Order of two Bloch levels at M in a square lattice with plane group p4mm

A particle in the infinite continuum has H = −∇² + V, with

V = 0.3 C₁ + 0.3 C₂
C₁ = cos x + cos y
C₂ = cos 2x cos 2y

Lengths are in units of a/2π and energies of (2πħ/a)²/2m, for a square of side a. Reciprocal vectors G = (h, j) have integer entries, and |G|² = h² + j².

At Bloch vector k = (1/2, 1/2), sector A is even under (x, y) → (−y, −x), and odd under (−x, y). Sector B is even under (−x, y) and (−y, −x). Bound their lowest levels, E_A and E_B, and Δ = E_B − E_A.

Bounds and percentage ranges are rounded outwards (lower limits down, upper ones up). Percentages and bounds on Δ come from the printed numbers.

Term by term V ≥ −(0.3×2 + 0.3×1) = −0.9, and subdividing the cell proves V ≥ v = −0.638.

Sector A has symmetrized waves of kinetic energy 0.5, 2.5, 4.5, …, of which eight are needed.

function | kinetic energy t | mean square
f₁ = sin(x/2) sin(y/2) | 0.5 | 1/4
f₂ = sin(3x/2) sin(y/2) + sin(x/2) sin(3y/2) | 2.5 | 1/2
f₃ = sin(3x/2) sin(3y/2) | 4.5 | 1/4
f₄ = sin(5x/2) sin(y/2) + sin(x/2) sin(5y/2) | 6.5 | 1/2
f₅ = sin(5x/2) sin(3y/2) + sin(3x/2) sin(5y/2) | 8.5 | 1/2
f₆ = sin(5x/2) sin(5y/2) | 12.5 | 1/4
f₇ = sin(7x/2) sin(3y/2) + sin(3x/2) sin(7y/2) | 14.5 | 1/2
f₈ = sin(7x/2) sin(5y/2) + sin(5x/2) sin(7y/2) | 18.5 | 1/2

C₁f₁ = −f₁ + (1/2) f₂
C₂f₁ = (1/4) f₃ − (1/4) f₅ + (1/4) f₆
Vf₁ = −0.3 f₁ + 0.15 f₂ + 0.075 f₃ − 0.075 f₅ + 0.075 f₆
C₁f₂ = f₁ − (1/2) f₂ + f₃ + (1/2) f₄
C₂f₂ = (1/4) f₂ − (1/4) f₄ − (1/4) f₇ + (1/4) f₈
Vf₂ = 0.3 f₁ − 0.075 f₂ + 0.3 f₃ + 0.075 f₄ − 0.075 f₇ + 0.075 f₈

So f₁ has energy θ = 0.5 − 0.3 = 0.2, and squared couplings (after normalization) w₂ = 0.15²×2 = 0.045, w₃ = 0.075² = 0.005625, w₅ = 0.075²×2 = 0.01125 and w₆ = 0.075² = 0.005625. Orthogonal to f₁ and f₂, H ≥ t + v ≥ 4.5 − 0.638 = 3.862. So E = 0.1771 is a lower bound if the Schur complement of H − E on f₁ and f₂ is nonnegative. Each other function lowers that by at most the product of its couplings over t + v − E, which leaves 1/4 × [[a, b], [b, c]], with
a = 0.0229 − 0.005625/3.6849 − 0.01125/7.6849 − 0.005625/11.6849 ≥ 0.01942
c = 4.4958 − 0.09/3.6849 − 0.01125/5.6849 − 0.01125/13.6849 − 0.01125/17.6849 ≥ 4.46793
|b| = |0.3 − 0.0225/3.6849| ≤ 0.2939
As a > 0 and ac ≥ b², E_A ≥ 0.1771. From above, f₁ + u f₂ has energy (0.2 + 0.6 u + 4.85 u²)/(1 + 2 u²), and u = −0.067 gives E_A ≤ 0.1800.

Sector B starts at t = 0.5, 2.5, 4.5, …, of which eight are needed.

function | t | mean square
g₁ = cos(x/2) cos(y/2) | 0.5 | 1/4
g₂ = cos(3x/2) cos(y/2) + cos(x/2) cos(3y/2) | 2.5 | 1/2
g₃ = cos(3x/2) cos(3y/2) | 4.5 | 1/4
g₄ = cos(5x/2) cos(y/2) + cos(x/2) cos(5y/2) | 6.5 | 1/2
g₅ = cos(5x/2) cos(3y/2) + cos(3x/2) cos(5y/2) | 8.5 | 1/2
g₆ = cos(5x/2) cos(5y/2) | 12.5 | 1/4
g₇ = cos(7x/2) cos(3y/2) + cos(3x/2) cos(7y/2) | 14.5 | 1/2
g₈ = cos(7x/2) cos(5y/2) + cos(5x/2) cos(7y/2) | 18.5 | 1/2

C₁g₁ = g₁ + (1/2) g₂
C₂g₁ = (1/4) g₃ + (1/4) g₅ + (1/4) g₆
Vg₁ = 0.3 g₁ + 0.15 g₂ + 0.075 g₃ + 0.075 g₅ + 0.075 g₆
C₁g₂ = g₁ + (1/2) g₂ + g₃ + (1/2) g₄
C₂g₂ = (1/4) g₂ + (1/4) g₄ + (1/4) g₇ + (1/4) g₈
Vg₂ = 0.3 g₁ + 0.225 g₂ + 0.3 g₃ + 0.225 g₄ + 0.075 g₇ + 0.075 g₈

Here θ = 0.5 + 0.3 = 0.8, and w₂ = 0.15²×2 = 0.045, w₃ = 0.075² = 0.005625, w₅ = 0.075²×2 = 0.01125 and w₆ = 0.075² = 0.005625. Keeping g₁ and g₂, with E = 0.7738 below 4.5 − 0.638:
a = 0.0262 − 0.005625/3.0882 − 0.01125/7.0882 − 0.005625/11.0882 ≥ 0.02228
c = 3.9024 − 0.09/3.0882 − 0.10125/5.0882 − 0.01125/13.0882 − 0.01125/17.0882 ≥ 3.85183
|b| = |0.3 − 0.0225/3.0882| ≤ 0.29272
As a > 0 and ac ≥ b², E_B ≥ 0.7738. From above, g₁ + u g₂ has energy (0.8 + 0.6 u + 5.45 u²)/(1 + 2 u²), and u = −0.077 gives E_B ≤ 0.7770.

So far 0.5938 ≤ Δ ≤ 0.5999, which already puts A lower. Now let P project on a sector's n functions of least kinetic energy, listed above or not. Ritz's upper bound ignores the rest. Schur's lower bound keeps the couplings to them, but lowers V to −0.638 among them. Aronszajn's lowers W = V + 0.638 ≥ 0 to WP(PWP)⁻¹PW, and also bounds the second level, which Temple's inequality needs.

sector | n | Ritz (upper) | Schur | Aronszajn | Temple | (upper − best lower)/splitting | time
A | 1 | 0.200 | 0.169 | 0.172 | 0.162 | 4.7% | 3 ms
A | 3 | 0.1793 | 0.1772 | 0.1772 | 0.1714 | 0.35% | 4 ms
A | 7 | 0.1773574 | 0.1773474 | 0.1773475 | 0.1772891 | 0.0017% | 5 ms
B | 1 | 0.800 | 0.755 | 0.757 | 0.741 | 7.2% | 6 ms
B | 3 | 0.7762 | 0.7740 | 0.7740 | 0.7674 | 0.37% | 3 ms
B | 7 | 0.774266 | 0.774252 | 0.774252 | 0.774166 | 0.0023% | 3 ms
B | 16 | 0.77425350 | 0.77425349 | 0.77425349 | 0.77425338 | 1.7×10⁻⁶% | 4 ms

Hence 0.59689609 ≤ Δ ≤ 0.59690600, and A is lower. Among all the levels at this k (uncertified), E_A is band 1 and E_B is band 4.

First-order perturbation theory gives Δ = 0.6. Second order gives 0.2 − 0.045/2 − 0.005625/4 − 0.01125/8 − 0.005625/12 ≈ 0.174219 for A, which is provably too low, by 0.52% to 0.53% of |Δ|. For B it gives 0.8 − 0.045/2 − 0.005625/4 − 0.01125/8 − 0.005625/12 ≈ 0.774219, which is provably too low, by about 0.0058% of |Δ|.

Against E_A ≈ 0.177348 (from a more precise calculation), at n = 3 the Ritz value, 0.179260, is 0.001912 too high and the Schur bound, 0.177239, is 0.000109 too low. The omitted part of the state has mean kinetic energy 9.3 and mean potential −0.17 (uncertified), where the bound assumes −0.638. Giving every omitted function the least of their kinetic energies, 6.5, makes the Schur bound 0.176186, which multiplies its error by 11. Using the floor −0.9 instead makes the Schur bound 0.177173, which multiplies its error by 1.6.